Weighted cluster bounds for the t–J model on the chain at n = 2/3

Spin-½ electrons move on an infinite one-dimensional lattice, and the operators c are projected so that no site is doubly occupied. The bonds are j–(j+1). Each site has two bonds.

  H = Σ_bonds [−t T_ij + J(S_i·S_j − (1/4) n_i n_j)],

with T_ij = Σ_σ (c†_iσ c_jσ + h.c.), n_i = n_i↑ + n_i↓ and S_i the spin at i. Here t = 1 and J = 1. There are n = 2/3 electrons per site, and e is the ground-state energy per site. How well do clusters of 2 to 10 sites bound e from below?

Bounds are rounded outwards (lower ones down, upper ones up), and a tiny safety margin can shift even round values. Unless stated otherwise, gaps and percentages come from the printed numbers.

Single bonds. First write H as a sum of two-site operators h.
  1 per cell: h = −T_12 + S_1·S_2 − 0.25 n_1 n_2. With N = 0 to 2 electrons the lowest levels are 0, −1 and −1.
A bond holds N = 4/3 on average, and the cheapest mixture has N = 1 and 2, with weights 2/3 and 1/3, so e ≥ 2/3 × (−1) + 1/3 × (−1) = −1.0000.

Upper bounds come from trial states. Uncorrelated sites, filled at random, have energy −1/9. A Fermi sea with one fixed spin direction on each site (a net spin of 0.33 per site) gives e ≤ −0.5513. Matrix-product states of bond dimension 16, 40 and 100 give e ≤ −0.8198, −0.8219 and −0.8222. A gap is the distance from a lower bound to −0.8222, relative to the energy −1/9 + 0.8222 ≈ 0.7111 gained over the uncorrelated sites.

Anderson's clusters. Averaging a ground state over the lattice's symmetries keeps its energy and gives equivalent terms equal means. So if a cluster operator h has the same total coefficient, for each type of term, as one cell of H − μ Σ n_i, then e − (2/3)μ = ⟨h⟩, which is at least the lowest level λ of h over all sectors of particle number and Sᶻ. Each bound has its own best μ, and a cluster's means refer to a mixture of the lowest states of h with the right density. The table gives the lower bound on e when each total is shared equally, and when the shares are optimized.
row | sites | bonds | largest sector | equal weights | optimized | gap | seconds
(a) | 0 1 2 | 2 | 6 | −1.0001 | −1.0001 | 25% | <0.1
(b) | 0 1 2 3 | 3 | 12 | −0.8840 | −0.8816 | 8.4% | <0.1
(c) | 0 1 2 3 4 | 4 | 30 | −0.8766 | −0.8618 | 5.6% | 0.1
(d) | 0 1 2 3 4 5 | 5 | 90 | −0.8878 | −0.8617 | 5.6% | 0.1
(e) | 0 1 2 3 4 5 6 | 6 | 210 | −0.8595 | −0.8447 | 3.2% | 0.3
(f) | 0 1 2 3 4 5 6 7 | 7 | 560 | −0.8561 | −0.8395 | 2.4% | 0.5
(g) | 0 1 2 3 4 5 6 7 8 | 8 | 1680 | −0.8618 | −0.8395 | 2.4% | 1
(h) | 0 1 2 3 4 5 6 7 8 9 | 9 | 4200 | −0.8490 | −0.8340 | 1.7% | 9
With equal weights (d) and (g) each lose to some smaller cluster. Optimized, (e) with 7 sites beats every equal-weight row.

Number the sites as listed, from 1. Row (b) has bonds 12 23 34. Its optimized weights, at μ = −0.08, round to
  h = −0.57(T_12 + T_34)/2 − 0.43 T_23 + 0.61(S_1·S_2 + S_3·S_4)/2 + 0.39 S_2·S_3 − 0.05(n_1 n_2 + n_3 n_4)/2 − 0.2 n_2 n_3 − 0.03(n_1 + n_4)/2 + 0.11(n_2 + n_3)/2.
With 0, 1, 2, … electrons the lowest levels are about 0.00, −0.53, −0.828, −0.828, −0.69. The proved minimum gives e ≥ −0.8285 − 0.08 × 2/3 ≥ −0.8819. A separate certificate, not shown, has less rounded coefficients, and its own minimum over all particle numbers gives −0.8816.

Row (c) has bonds 12 23 34 45. Its optimized weights, at μ = −0.07, round to
  h = −0.36(T_12 + T_45)/2 − 0.64(T_23 + T_34)/2 + 0.32(S_1·S_2 + S_4·S_5)/2 + 0.68(S_2·S_3 + S_3·S_4)/2 − 0.15(n_1 n_2 + n_4 n_5)/2 − 0.1(n_2 n_3 + n_3 n_4)/2 + 0.05(n_1 + n_5)/2 + 0.03(n_2 + n_4)/2 − 0.01 n_3.
The levels are about 0.00, −0.48, −0.75, −0.816, −0.814, −0.65. The proved minimum gives e ≥ −0.8159 − 0.07 × 2/3 ≥ −0.8626. A separate certificate with less rounded coefficients gives −0.8618.

Row (d) has bonds 12 23 34 45 56. Its optimized weights, at μ = 0, round to
  h = −0.2(T_12 + T_56)/2 − 0.47(T_23 + T_45)/2 − 0.33 T_34 + 0.16(S_1·S_2 + S_5·S_6)/2 + 0.51(S_2·S_3 + S_4·S_5)/2 + 0.33 S_3·S_4 − 0.14(n_1 n_2 + n_5 n_6)/2 − 0.03(n_2 n_3 + n_4 n_5)/2 − 0.08 n_3 n_4 + 0.04(n_1 + n_6)/2 − 0.04(n_3 + n_4)/2.
The levels are about 0.00, −0.47, −0.74, −0.818, −0.862, −0.845, −0.72. The proved minimum gives e ≥ −0.8617.

Row (f) has bonds 12 23 34 45 56 67 78. In its certificate, at μ = −0.08, h is the sum over rows of the coefficient times the average of the operators.
operators | equal share | mean at equal shares (uncertified) | optimized coefficient, rounded
T_ij, total −1:
  T_12, T_78 | 2/7 | 0.65 | −0.111
  T_23, T_67 | 2/7 | 0.54 | −0.261
  T_34, T_56 | 2/7 | 0.50 | −0.401
  T_45 | 1/7 | 0.56 | −0.227
S_i·S_j, total 1:
  S_1·S_2, S_7·S_8 | 2/7 | −0.23 | 0.1
  S_2·S_3, S_6·S_7 | 2/7 | −0.20 | 0.264
  S_3·S_4, S_5·S_6 | 2/7 | −0.17 | 0.405
  S_4·S_5 | 1/7 | −0.21 | 0.231
n_i n_j, total −0.25:
  n_1 n_2, n_7 n_8 | 2/7 | 0.33 | −0.046
  n_2 n_3, n_6 n_7 | 2/7 | 0.38 | −0.059
  n_3 n_4, n_5 n_6 | 2/7 | 0.40 | −0.094
  n_4 n_5 | 1/7 | 0.38 | −0.051
n_i, total 0.08:
  n_1, n_8 | 1/4 | 0.65 | 0.015
  n_2, n_7 | 1/4 | 0.67 | 0.021
  n_3, n_6 | 1/4 | 0.68 | 0.019
  n_4, n_5 | 1/4 | 0.67 | 0.025
The levels are about 0.00, −0.35, −0.58, −0.70, −0.768, −0.786, −0.786, −0.741, −0.63. The proved minimum gives e ≥ −0.7863 − 0.08 × 2/3 ≥ −0.8397. A separate certificate with less rounded coefficients gives −0.8395. Equal weights let ⟨T_12⟩ exceed ⟨T_34⟩ by 0.15, and the optimum brings both to about 0.55.

Reweighting (f) gains 0.0166, or 49% of its gap at equal weights. By the unrounded bounds of separate runs, reweighting only T_ij gives 17% of that gain, only S_i·S_j gives 5%, only n_i n_j gives 3% and only n_i gives 1%. Reweighting all but T_ij gives 77%, all but S_i·S_j gives 55%, all but n_i n_j gives over 99% and all but n_i gives over 99%.

The gap 0.0173 of (f) splits among the terms of H by the difference of their uncertified means:
term | coefficient per site | mean in the bound | in the best trial state | part of the gap
T_ij | −1 | 0.55062 | 0.53824 | 0.0124
S_i·S_j | 1 | −0.19484 | −0.18910 | 0.0057
n_i n_j | −0.25 | 0.37602 | 0.37979 | −0.0009
These approximate parts add up to 0.0172.

Result: −0.8340 ≤ e ≤ −0.8222, a gap of 1.7%. The lower bound comes from row (h), by a separate certificate that is not shown. The best mean-field energy found, −0.5513, is too high by 0.2709 to 0.2827.